Quantum bond vibrations in a C₁₉H₁₁ skeleton with five six-membered rings

In a Su–Schrieffer–Heeger model without Coulomb terms, 19 π electrons in all, each of spin ½, move on 19 carbon atoms, bonded along 1–2–3–4–5–6–7–8–9–10–1, 2–19–18–17–4, 3–8, 6–16–15–14–13–7, 9–11–12–13. The one-electron matrix h has −t on each of the 23 bonds, and each t is the coordinate of its own untruncated oscillator, with the potential (t − 1)²/κ and the quantum ω. In units of an unstrained bond's hopping, κ = 0.4 and ω = 0.1. Enclose the ground energy E, counted from the free oscillators' zero-point energy.

Bounds are rounded outwards (lower ones down, upper ones up), and both terms of a bond's energy are rounded so as to lower it. The tables' gaps come from the printed numbers.

At t = 1, det(x + h) = x(x − 1)(x + 1)(x² − 2)(x⁴ − 5x² + 2)(x¹⁰ − 15x⁸ + 79x⁶ − 183x⁴ + 186x² − 66). The occupied Hückel levels are −2.588, −2.136, −1.931, −1.535, −1.414, −1.198, −1.000, −0.884, −0.662, 0, the last singly, which give −26.696. A Lewis structure that doubles 2–19, 3–8, 4–5, 6–16, 7–13, 9–10, 11–12, 14–15, 17–18, at t = 1.4, gives E ≤ −9·2.4 = −21.6.

At any geometry the electrons' energy is at least −tr|X|, with X = h − μ, and tr|X| ≤ tr(A + XA⁻¹X)/2 for every matrix A > 0. That is quadratic in the t's, so H lies above a set of softened harmonic oscillators. For μ = 0 and a diagonal A, each atom adds −A/2. A bond gains −ct², with c the mean of 1/A on its two atoms, and its ground energy is −c/(1 − κc) + (ω/2)(√(1 − κc) − 1).
A = 2, as in McClelland's bound, gives E ≥ −19·1 − 23(0.625 + 0.0053) = −33.4969. Better, take A = 1.8 on the eleven atoms with two bonds and 2.2 on the eight atoms with three bonds:
six bonds of type 2–2: c = 5/9, 1 − κc = 7/9, energy −0.7143 − 0.006
ten bonds of type 2–3: c = 50/99, 1 − κc = 79/99, energy −0.633 − 0.0054
seven bonds of type 3–3: c = 5/11, 1 − κc = 9/11, energy −0.5556 − 0.0048
So E ≥ −(11·1.8 + 8·2.2)/2 − 6·0.7203 − 10·0.6384 − 7·0.5604 = −33.3286.

From above, relaxing the bonds to t = 1 + κp, with p the bond order, moves the levels to −3.16, −2.63, −2.38, −1.90, −1.77, −1.48, −1.23, −1.10, −0.86, 0, at an elastic cost of 3.155. From the unrounded levels, that determinant gives E ≤ −29.848, and mixing in states with one phonon and one electron–hole pair gives E ≤ −29.898 (50 ms). The tables give upper minus lower bound relative to the upper bound's gain over Hückel, here 3.202. The choice A = |X|, with μ at the Fermi level, makes the inequality exact at one geometry, but here μ lies on the half-filled level, so |X| is singular. The first two rows are worked above, and the last bound is a separate certificate with a full matrix A.
A | E ≥ | gap
a number | −33.4969 | 112%
by number of bonds | −33.3286 | 107%
optimized (10 ms) | −30.163 | 8.3%

The optimized A leaves frequencies of 0.59 to 0.90 times ω. Against the determinant it loses 0.315, 29% of that in the potential's minimum and 71% in zero-point energy, while the phonon admixture gains 0.050. Uncertified:
bonds | relaxed t | mean t in the lower bound
1–2, 3–4, 6–7, 12–13 | 1.20 | 1.20
1–10, 11–12 | 1.31 | 1.30
2–3, 4–17, 6–16, 7–13 | 1.22 | 1.22
2–19, 4–5, 5–6, 13–14 | 1.23 | 1.23
3–8, 7–8, 8–9, 9–10, 9–11 | 1.21 | 1.21
14–15, 18–19 | 1.26 | 1.26
15–16, 17–18 | 1.27 | 1.27

one change | range of relaxed t | E ≥, optimized A | E ≤ | gap
ω = 0.03 | as above | −29.991 | −29.864 | 4.0%
ω = 0.3 | as above | −30.569 | −29.985 | 18%
ω = 0.5 | as above | −30.935 | −30.057 | 26%
ω = 1 | as above | −31.781 | −30.198 | 45%
κ = 0.1 | 1.05 to 1.08 | −27.601 | −27.498 | 13%
κ = 0.2 | 1.10 to 1.15 | −28.462 | −28.299 | 10%
κ = 0.3 | 1.15 to 1.23 | −29.315 | −29.099 | 9.0%
κ = 1.2 | 1.56 to 1.95 | −36.887 | −36.280 | 6.3%
κ = 1.5 | 1.68 to 2.20 | −39.409 | −38.672 | 6.2%